A donor in an oblate valley and a magnetic field

The masses along x, y and z are 1, 1 and 0.5. In effective atomic units H = ½(p_x + A_x)² + ½(p_y + A_y)² + p_z² − 1/r, with A = 1.5(−y, x, 0) for a field B = 3. Enclose E, the lowest level with L_z = m = −2 and even parity under z → −z, in the 3D continuum.

Bounds are rounded outwards (lower ones down, upper ones up), and each ε up to which W ≥ 0 is proved is rounded down. Gaps and percentages come from the printed numbers.

Without the attraction the spectrum starts at E₀ = 1.5, the lowest Landau level.

Lowering every inverse mass to 1 and dropping the harmonic term leaves a Coulomb level with n = 3, so E ≥ −1/(2·1·3²) − 3 ≥ −3.0556. From above, the trial function r² e^(−λr) with nℓ = 3d has ⟨H⟩ = (4/7)λ² − (1/3)λ − 3 + 13.5/λ², and λ = 2.3 gives E ≤ 1.8082.

To prove E ≥ ε, show that H − ε has no negative eigenvalue. For a share t of the kinetic energy, write H − ε = [t(p² + λ²)/2 − 1/r] + W. The bracket is diagonal in the Sturmians, which are Coulomb functions with the common exponent λ and ⟨1/r⟩ = 1. Its entries are tλn − 1, with n = radial nodes + ℓ + 1, so only the first few are negative. W is a sum of squares ‖Xψ‖². Projecting each Xψ on a few Sturmians can only lower it, and leaves a finite matrix (Bazley–Fox).

Take t = 1, λ = 0.16 and ε = −3.0129, so that W = 1.125(x² + y²) + 0.5p_z² + 0.0001. Drop the last term, which is positive. Let c₁ to c₈ be ψ's coefficients on (nℓ) = 3d, 4d, 5d, 5g, 6d, 6g, 7d, 7g. The bracket is nonnegative on all others, and on these it gives
  −0.52c₁² − 0.36c₂² − 0.2c₃² − 0.2c₄² − 0.04c₅² − 0.04c₆² + 0.12c₇² + 0.12c₈².
Projected on n ≤ 5, the term in x² + y² adds
  9887.70(c₁ − (√6/2)c₂ + (√21/7)c₃ − (5√7/42)c₄ − (√14/28)c₅ + (√70/84)c₆)²
  + 14831.5(c₂ − (3√14/7)c₃ + (5√42/189)c₄ + (3√21/14)c₅ − 0.352408c₆ − (√21/21)c₇ + 0.127149c₈)²
  + 8569.34(c₃ − (31√6/52)c₅ + (3√6/13)c₇)²
  + 9918.21(c₄ − (7√10/26)c₆ + (2√55/65)c₈)²
  + 1996.55(c₅ − (2/3)c₇)²
  + 6391.09(c₆ − (√22/11)c₈)².
The term in p_z² adds
  0.0333333(c₁ + (2√6/15)c₂ − (√21/21)c₃ − (4√7/7)c₄ − (√14/35)c₅ − (2√70/35)c₆)²
  + 0.0320000(c₂ − (√21/14)c₅ − (√105/7)c₆)².
The sum has the diagonal 9887, 29663, 50945, 11335, 34748, 15520, 4332, 1918. Eliminating c₈ down to c₁ gives the pivots 1918, 4244, 786, 3455, 6.98, 1615, 649, 5.94. With no negative pivots, E ≥ −3.0129.

Now every square is projected on n ≤ N + 1 and ℓ ≤ max ℓ + 1. The upper bound is Rayleigh–Ritz's on n ≤ N, with its own λ, and both are checked in interval arithmetic.
N | max ℓ | functions | λ | t | lower | upper | gap/binding | seconds, given λ
3 | 2 | 1 | 2.8 | 0.076 | 0.84 | 1.81 | 2.0 | 0.04
4 | 3 | 2 | 2.6 | 0.078 | 0.88 | 1.58 | 1.4 | 0.03
5 | 4 | 4 | 2.4 | 0.075 | 0.944 | 1.23 | 0.58 | 0.03
7 | 6 | 9 | 2.4 | 0.07 | 0.981 | 1.099 | 0.24 | 0.03
9 | 8 | 16 | 2.4 | 0.068 | 0.996 | 1.045 | 0.10 | 0.03
12 | 11 | 30 | 3 | 0.055 | 1.0038 | 1.026 | 0.045 | 0.03
16 | 15 | 56 | 3 | 0.054 | 1.00770 | 1.0127 | 0.010 | 0.04
22 | 19 | 108 | 4 | 0.039 | 1.00843 | 1.0097 | 0.0026 | 0.06
30 | 23 | 198 | 4 | 0.039 | 1.008588 | 1.00891 | 6.6e-4 | 0.08
42 | 29 | 378 | 5 | 0.028 | 1.0086220 | 1.008665 | 8.8e-5 | 0.2
57 | 37 | 684 | 6 | 0.021 | 1.0086257 | 1.0086291 | 6.9e-6 | 0.8
The binding energy obeys 0.4913709 ≤ E₀ − E ≤ 0.4913743, and relative gaps use its lower end. The earlier lower bounds fall short of the best upper one by 827% (heaviest mass) and 818% (the worked projection).

At N = 30 and ε = 1.008588, W = 0.4805|p_x − ip_y − 1.5i(x − iy)|² + 0.043875(x² + y²) + 0.9805p_z² + 0.003912. Without the term in |p_x − ip_y − 1.5i(x − iy)|², the bound is 0.83; without x² + y², the bound is 0.923; without p_z², the bound is 0.74.

Keeping only the lowest angular momenta, at N = 30 and the same λ, with t searched afresh:
max ℓ | its weight in ψ at N = 57 (uncertified) | lower | upper
2 | 0.6830 | 0.89 | 1.50
4 | 0.1980 | 0.960 | 1.18
6 | 0.0723 | 0.986 | 1.080
8 | 0.0278 | 0.9990 | 1.042
10 | 0.0111 | 1.0043 | 1.025

At N = 30 and λ = 4, a small t leaves more Sturmians with tλn < 1, and a large t makes W ≥ 0 fail sooner:
t | 1/(tλ) | W ≥ 0 is proved up to ε = | lower
0.004 | 62.5 | 1.4500 | none found
0.01 | 25.0 | 1.3750 | 1.008594
0.02 | 12.5 | 1.2500 | 1.008592
0.039 | 6.41 | 1.0125 | 1.008588
0.077 | 3.25 | 0.5375 | 0.537

The best Ritz function's moments (uncertified), with the first trial's in brackets, are ⟨1/r⟩ ≈ 0.597 (0.767), ⟨x² + y²⟩ ≈ 1.91 (2.27), ⟨z²⟩ ≈ 2.76 (0.378), ⟨p_x² + p_y²⟩ ≈ 4.71 (4.53) and ⟨p_z²⟩ ≈ 0.0993 (0.756).

Other levels, bounded the same way:
sector | level | lower | upper | level − E ≥ | ≤
m = 0, even in z | 1 | 0.53551 | 0.53560 | −0.47312 | −0.47302
m = 0, odd in z | 1 | 1.3040 | 1.3052 | 0.2953 | 0.2966
m = −1, even in z | 1 | 0.88922 | 0.88923 | −0.11941 | −0.11939

The sector's lowest level of H + gp_z² is concave in g, and its slope is the mean ⟨p_z²⟩. So the chords between lower bounds at ±g and E ≤ 1.0086291 enclose that mean.
g | lower at g | lower at −g | mean ≥ | ≤
0.3 | 1.0350303 | 0.9739576 | 0.088 | 0.116
0.03 | 1.0115662 | 1.0056055 | 0.0979 | 0.1008
0.003 | 1.0089233 | 1.0083273 | 0.0980 | 0.1006